Random isotopes in a harmonic honeycomb bilayer: the zero-point energy

Atoms of mass 1 on the infinite honeycomb bilayer (one layer directly above the other) have one displacement x each. A site has 3 in-plane bonds and 1 interlayer bond. A bond costs ½K(x_i − x_j)², with K = 2 (in-plane) and 1 (interlayer). Independently, with probability 1/4, each atom has its mass multiplied by 4.
Bound the quantum ground-state energy per atom, e, with ħ = 1.

Bounds and ranges, including those in percent, are rounded outwards (lower ends down, upper ends up). Gaps and other percentages come from the printed bounds.

Let ξ = 1 or 1/4 be the factor on an atom's inverse mass, so that ξ_k = ⟨ξᵏ⟩ = 13/16, 49/64, 193/256, 769/1024, 3073/4096. With D the force-constant matrix in mass-weighted coordinates, e = ½ tr √D per atom. This is 1.26673 to 1.26677 if every ξ = 1, and 0.63336 to 0.63339 if every ξ = 1/4. It is jointly concave in the ξ's and, as a trace norm, jointly convex in their square roots. By Jensen's inequality, the uniform crystal with ξ = 13/16 gives e ≤ 1.1419, and that with ξ = 49/64 = ⟨√ξ⟩² gives e ≥ 1.1083. The latter is also the energy of two pure domains, up to rounding.

At most μ₀ = 1 mode per atom can have ω > 0. The moments μ_k = tr Dᵏ per atom are sums over closed walks on the atoms. Staying has the weight 7/m, and stepping along a bond −K/m. Using one atom j times brings a factor ξ_j:
μ₁ = 7ξ₁ = 91/16
μ₂ = 49ξ₂ + 13ξ₁² = 11801/256
μ₃ = 343ξ₃ + 273ξ₁ξ₂ = 438697/1024
μ₄ = 2401ξ₄ + 2548ξ₁ξ₃ + 1323ξ₂² + 240ξ₁²ξ₂ + 24ξ₁⁴ = 34989265/8192
μ₅ = 16807ξ₅ + 22295ξ₁ξ₄ + 24010ξ₂ξ₃ + 4200ξ₁²ξ₃ + 4200ξ₁ξ₂² + 840ξ₁³ξ₂ ≈ 44507.48

Now 2e sums ω over the modes, and μ_k sums ω²ᵏ. By Hölder's inequality, e ≤ ½√(μ₀μ₁) ≤ 1.1925 and e ≥ ½√(μ₁³/μ₂) ≥ 0.9988. Polynomials that are nonnegative for ω ≥ 0 and have no odd power beyond ω, summed over the modes, do better:
(ω − 1.5)²(ω − 3)²(ω² + 9ω + 24.75) = ω⁶ − 27ω⁴ + 379.6875ω² − 820.125ω + 501.1875 ≥ 0, so 1640.25e ≤ 501.1875μ₀ + 379.6875μ₁ − 27μ₂ + μ₃, or e ≤ 1.1245.
ω(ω − 2)²(ω − 3)²(31ω³ + 310ω² + 1111ω + 1500) = 31ω⁸ − 842ω⁶ + 8623ω⁴ − 50004ω² + 54000ω ≥ 0, so 108000e ≥ 50004μ₁ − 8623μ₂ + 842μ₃ − 31μ₄, or e ≥ 1.0668.

Such polynomials with n double roots need the moments up to μ_2n, and the best roots are Gauss nodes. The moments are exact, from an expansion in the fluctuations of ξ with the listed number of terms.
n | μ_2n/μ_(2n−1) | terms | e ≥ | e ≤ | gap/upper bound | seconds from n − 1 to n
2 | 9.97 | 220 | 1.075 | 1.124 | 4.4% | 0.003
3 | 10.8 | 1268 | 1.0964 | 1.1148 | 1.7% | 0.006
4 | 11.2 | 6751 | 1.1042 | 1.1125 | 0.75% | 0.02
5 | 11.6 | 34605 | 1.1072 | 1.1116 | 0.40% | 0.09
6 | 11.8 | 173863 | 1.10845 | 1.11117 | 0.24% | 0.5
7 | 12.0 | 859559 | 1.10914 | 1.11094 | 0.16% | 3
In all, 1.10914 ≤ e ≤ 1.11094.

The random mixture lies 0.06% to 0.24% above two pure domains, so zero-point motion strictly favours demixing. At other probabilities, with n = 6 or the domains for the lower bound:
probability | μ₁ | μ₂ | e ≥ | e ≤ | excess over domains
0.1 | 6.475 | 55.529375 | 1.20339 (domains) | 1.20498 | at most 0.14%
0.5 | 4.375 | 31.109375 | 0.9503 | 0.9536 | 0.02% to 0.38%
0.75 | 3.0625 | 17.035 | 0.79170 (domains) | 0.79457 | at most 0.37%
0.9 | 2.275 | 9.029375 | 0.69669 (domains) | 0.69841 | at most 0.25%